Weighted clusters for the spin-1/2 Heisenberg model on a 3/8-depleted face-centred cubic lattice, J = (0.2, −0.3, 0.5, 1)

Spins 1/2 sit on an infinite face-centred cubic lattice with 3/8 of its sites removed. Its 3D cell has five sites (A1, A2, B1, B2, C), and B2(0,0,−1) is B2 shifted by (0,0,−1) cells. Each cell's 16 bonds form four symmetry classes:
class 1, J₁ = 0.2: A1–B2, A1–B2(0,0,−1), A2–B1, A2–B1(0,0,1) (making chains)
class 2, J₂ = −0.3: A1–A2, A1–A2(1,0,0), A1–A2(0,0,−1), A1–A2(1,0,−1) (making sheets)
class 3, J₃ = 0.5: A1–B1, A1–B1(1,0,0), A2–B2, A2–B2(−1,0,0) (making chains)
class 4, J₄ = 1: B1–C, B1–C(1,0,0), B2–C(0,1,0), B2–C(1,1,0) (making one-dimensional strands)
H = Σ J Sᵢ·Sⱼ counts each bond once, with ħ = 1. Bound the ground-state energy per site, e.

Bounds are rounded outwards (lower ones down, upper ones up). Unless stated otherwise, gaps and percentages come from the printed numbers.

Let c₁, c₂, c₃, c₄ be the means of ⟨S·S⟩ over each class. Then e = 0.16 c₁ − 0.24 c₂ + 0.4 c₃ + 0.8 c₄. Adding angular momenta shows −c₂ ≥ −1/4 on a bond, 4c₄ ≥ −3/2 on a four-arm star (C, B1, B1(−1,0,0), B2(0,−1,0), B2(−1,−1,0)), 2c₃ + 2c₄ ≥ −3/2 on a four-arm star (B1, A1, C, A1(−1,0,0), C(1,0,0)) and 2c₁ + 2c₃ + 2c₄ ≥ −2 on a six-arm star (B1, A1, A2, C, A1(−1,0,0), A2(0,0,−1), C(1,0,0)). Multiplying by 0.24, 0.1, 0.12 and 0.08 and summing gives e ≥ −0.5500.

Any state bounds e from above. These repeat a unit along the given cell vectors, perhaps with commuting or disjoint gates on top, so that interval arithmetic can evaluate them on the infinite lattice.
optimized unit | repeated by | e ≤
five unentangled spins | (1,0,0) (0,1,0) (0,0,1) | −0.4 + 10⁻⁶
five spins with 16 commuting gates exp(−iθSᶻSᶻ), one a bond, in local axes | (1,0,0) (0,1,0) (0,0,1) | −0.4838
one 15-site cluster | (3,0,0) (1,−1,0) (0,0,1) | −0.4755
one 15-site cluster joined by two 4-site and one 3-site gate | (3,0,0) (1,−1,0) (0,0,1) | −0.4886

For Anderson's cluster bound, spread one cell's total couplings, 0.8 for c₁, −1.2 for c₂, 2 for c₃ and 4 for c₄, over the matching terms in a cluster, to make an operator W. Averaged over its symmetry copies, ⟨W⟩ = 5e in the ground state, so e ≥ λ/5 for its lowest eigenvalue λ. The weights can be tuned, and other terms added with weights that cancel over equivalent places, since neither changes that average. These are six of 50 clusters tried with tuned weights, each the best trade-off of bound and simplicity in its size range, except V, picked as a weaker contrast:
I, B1 with five of its six neighbours: B1, A2(0,0,−1), A1, A1(−1,0,0), C, C(1,0,0)
II, B1 with its six neighbours and one further site: B1, C, C(1,0,0), B2(0,−1,0), A1, A1(−1,0,0), A2, A2(0,0,−1)
III, a class-4 bond with its eight neighbours and one further site: B1, C, A1(−1,0,0), B1(−1,0,0), B2(0,−1,0), C(1,0,0), A1, A2, A2(0,0,−1), B2(−1,−1,0), C(−1,0,0)
IV, a class-4 bond with its eight neighbours and three further sites: B1, C, A1(−1,0,0), B1(−1,0,0), B2(0,−1,0), C(1,0,0), A1, A2, A2(0,0,−1), B2(−1,−1,0), C(−1,0,0), A2(−1,0,0), A2(−1,0,−1)
V, a class-2 square with seven of its 17 neighbours and two further sites: A1, A2, A1(−1,0,0), A2(0,0,−1), B1, B1(0,0,1), B1(0,0,−1), B2, B2(−1,0,0), B2(0,0,−1), B2(−1,0,−1), C(0,1,0), C(0,1,−1)
VI, a class-4 square with its twelve neighbours: B1, C, B2(0,−1,0), C(1,0,0), A1, A1(−1,0,0), A2(0,−1,0), A2(1,−1,0), A2, A1(0,−1,0), A2(0,0,−1), A1(0,−1,1), B1(1,0,0), B1(−1,0,0), B2(1,−1,0), B2(−1,−1,0)

The table has certified lower bounds on e, with the number of free weights in brackets. The gap is from a row's best bound to the best trial state's energy, relative to that energy's magnitude, 0.4886.
cluster | sites | bonds by class | equal weights | tuned weights | added pair terms | added four-site terms | gap | seconds
I | 6 | 1+2+2+2 | −0.5603 | none free | none free | none free | 15% | <0.1
II | 8 | 2+4+2+4 | −0.5719 | −0.5486 (1) | none free | none free | 12% | 0.4
III | 11 | 2+4+3+8 | −0.5681 | −0.5298 (10) | −0.5256 (23) | not run | 7.6% | 2
IV | 13 | 4+6+3+8 | −0.5589 | −0.5246 (12) | −0.5169 (33) | not run | 5.8% | 11
V | 13 | 8+4+6+4 | −0.6537 | −0.6485 (3) | −0.6397 (7) | not run | 31% | 0.9
VI | 16 | 4+8+8+8 | −0.5391 | −0.5192 (2) | −0.5164 (4) | not run | 5.7% | 14
On VI, tuned weights close 39% of the gap from −0.5391 and added pair terms 5.5%. The 11 sites of III beat the 13 of V by 0.1141.

Number the sites of VI from 1 to 16. Each row's terms share its weight evenly.
for | terms | equal weight | mean in a ground state of that W | tuned weight
c₁ | 1–9, 1–11, 3–10, 3–12 | 0.8 | −0.313 | 0.8
c₂ | 5–9, 5–11, 6–9, 6–11, 7–10, 7–12, 8–10, 8–12 | −1.2 | 0.228 | −1.2
c₃ | 1–5, 1–6, 3–7, 3–8 | 1 | −0.314 | 1.8
c₃ | 5–13, 6–14, 7–16, 8–15 | 1 | −0.456 | 0.2
c₄ | 1–2, 1–4, 2–3, 3–4 | 2 | −0.306 | 2.9
c₄ | 2–14, 2–16, 4–13, 4–15 | 2 | −0.394 | 1.1
Equal weights let c₄ be −0.394 on 2–14 but −0.306 on the equivalent 1–2. Tuning gives these two terms the weights 0.28 and 0.73, and both means become −0.354 in a mixture of the tuned W's lowest states. For total Sᶻ = 0, 1, 2, 3, 4, W's lowest levels are −2.5956, −2.5956, −2.5956, −2.5162, −2.4006, and no other sector goes below the least of them. With these rounded weights, interval Cholesky factorization proves W ≥ −2.5957, so e ≥ −0.5192.

That optimum still tells apart operators that the lattice makes equivalent. Added terms equalize the sets (a) and (b) in turn.
set | added terms | mean just before its turn | weight
(a) | S·S on 1–3 | 0.208 | −0.3
(a) | S·S on 13–15, 14–16 | 0.246 | 0.3
(b) | S·S on 1–7, 1–8, 3–5, 3–6 | −0.213 | 0.1
(b) | S·S on 5–15, 6–16, 7–14, 8–13 | −0.244 | −0.1
The six earlier weights are now 0.8, −1.2, 1.9, 0.1, 2.9, 1.1. With this rounding, W ≥ −2.5824, so e ≥ −0.5165, a gain of 0.0027. With unrounded weights, the two steps bring 85% and 15% of the gain. The table's −0.5164 comes from a separate certificate, with the weights tuned to seven decimals.

The best lower bound is the table's entry for VI with added pair terms, whose certificate isn't printed. So −0.5164 ≤ e ≤ −0.4886, which is 0.0886 to 0.1164 below the unentangled state's −0.4. Quantum Monte Carlo on 1280 sites at temperature 1/40 gives an uncertified −0.4967 ± 0.0002, 71% of the way from the lower bound to the upper.
uncertified mean | optimum of cluster VI | best trial state | difference × coefficient in e
c₁ | −0.2530 | −0.2057 | 0.0076
c₂ | 0.2451 | 0.2298 | 0.0037
c₃ | −0.3391 | −0.3048 | 0.0137
c₄ | −0.3517 | −0.3483 | 0.0027
The last column adds up to 0.0277, which differs from cluster VI's gap of 0.0278 owing to rounding.

Retuning cluster IV, without added terms, at other values of J₂ gives these bounds, beside its uncertified means:
J₂ | e ≥ | c₁ | c₂ | c₃ | c₄
−0.9 | −0.6398 | −0.27 | 0.24 | −0.32 | −0.37
−0.7 | −0.6010 | −0.26 | 0.24 | −0.33 | −0.37
−0.5 | −0.5625 | −0.26 | 0.24 | −0.33 | −0.37
−0.1 | −0.4876 | −0.23 | 0.23 | −0.35 | −0.36
0.1 | −0.4537 | −0.18 | 0.18 | −0.37 | −0.37
0.5 | −0.5231 | 0.19 | −0.30 | −0.35 | −0.37
Used as a trial state at another J₂, the original ground state has energy e + (0.8 c₂)(J₂ + 0.3), which can't be below that row's bound. Since e ≤ −0.4886, J₂ = 0.1 gives c₂ ≥ (−0.4537 + 0.4886)/0.32 ≥ 0.109.